Relaxation rate of a birth–death process with cooperatively repressed production

A count n = 0, 1, 2, … rises by one at rate b(n) = 16n/(n + 3) + 20/(n² + 9) (saturating self-activation + cooperatively repressed production) and falls by one at rate d(n) = 3n (decay). Bound the generator's gap Δ, with no cut-off on n.

Bounds are rounded outwards (lower ones down, upper ones up), and the constant B in Hardy's inequality is rounded up. Percentages come from the printed bounds.

For any observable f, the differences f(n+1) − f(n) decay under a tridiagonal matrix whose row n is −d(n), a(n) = b(n) + d(n+1), −b(n+1). Constants drop out, so its lowest level is Δ. A positive trial vector with successive ratios v(n) gives Chen's Barta-type bound Δ ≥ inf κ(n), κ = a(n) − d(n)/v(n−1) − b(n+1)v(n).
With v = 1, κ = (3n⁶ + 27n⁵ + 87n⁴ + 469n³ + 720n² + 2294n − 840)/[(n + 3)(n + 4)(n² + 9)(n² + 2n + 10)], and runs −7/9, 69/65, 1.83, 2.17, 2.35, 2.48, …. Its least value is at n = 0, and gives no bound.

From π(n+1)/π(n) = b(n)/d(n+1), the equilibrium π runs 0.2304, 0.1707, 0.1707, 0.1505, 0.1143, 0.0758, 0.0446, 0.0236, 0.0113, 0.0050, 0.0020, …, with median 2 and peaks at 0 and 2. Hardy's inequality gives Δ ≥ 1/(4B), where B is the largest product of a tail's probability and the resistance Σ1/(πb) between it and the median. From the unrounded π, the largest on each side are 0.2304 × 2.930 for n ≤ 0 and 0.2778 × 1.467 for n ≥ 4. So Δ ≥ 1/(4 × 0.676) ≥ 0.369.

To force κ ≥ x, take p(n) = b(n+1)v(n) from the pivots p(n) = a(n) − x − b(n)d(n)/p(n−1). Long values of b, d and a are shown to five digits, but used unrounded:
n | b | d | a | p at x = 1.44, rounded down | at 1.45, up
0 | 20/9 | 0 | 47/9 | 3.782 | 3.773
1 | 6 | 3 | 12 | 5.8 | 5.78
2 | 516/65 | 6 | 1101/65 | 7.286 | 7.248
3 | 82/9 | 9 | 190/9 | 8.416 | 8.348
4 | 348/35 | 12 | 873/35 | 9.325 | 9.201
5 | 180/17 | 15 | 486/17 | 10.11 | 9.877
6 | 100/9 | 18 | 289/9 | 10.88 | 10.42
7 | 1674/145 | 21 | 5154/145 | 11.82 | 10.83
8 | 9564/803 | 24 | 38.910 | 13.28 | 11.07
9 | 110/9 | 27 | 380/9 | – | 10.97
10 | 12.491 | 30 | 45.491 | – | 9.882
11 | 1158/91 | 33 | 4434/91 | – | 4.781
12 | 9892/765 | 36 | 51.931 | – | −46.88
As p(8) ≥ b(9), continue with v = 1. Then κ(9 + j) − 1.44 ≥ (39j⁶ + 2457j⁵ + 63735j⁴ + 878335j³ + 6815196j² + 28331858j + 49394040)/[25(j + 13)(j + 12)(j² + 18j + 90)(j² + 20j + 109)] ≥ 0, so Δ ≥ 1.44. The pivot −46.88 shows that a finite block has a level at or below 1.45, so Δ ≤ 1.45.

The same two tests, with x optimized:
pivots kept | tail v | Δ ≥ | Δ ≤ | width over the best upper bound | seconds
2 | 1 | 0.359 | 3.19 | 195% | 0.4
5 | 1 | 1.33 | 1.76 | 30% | 0.3
7 | 1 | 1.427 | 1.538 | 7.7% | 0.3
9 | 1 | 1.4452 | 1.469 | 1.6% | 0.3
11 | 1 | 1.44800 | 1.4519 | 0.27% | 0.3
14 | 1 | 1.44835 | 1.44851 | 0.011% | 0.3
16 | 1 | 1.44836 | 1.44838 | 0.0014% | 0.3

So 1.44836 ≤ Δ ≤ 1.44838, a width of 0.0014% of the upper bound. Hardy reaches 25% of that bound. The test function n has ⟨b⟩/Var n ≈ 7.20/4.41, about 1.13 times that bound (uncertified).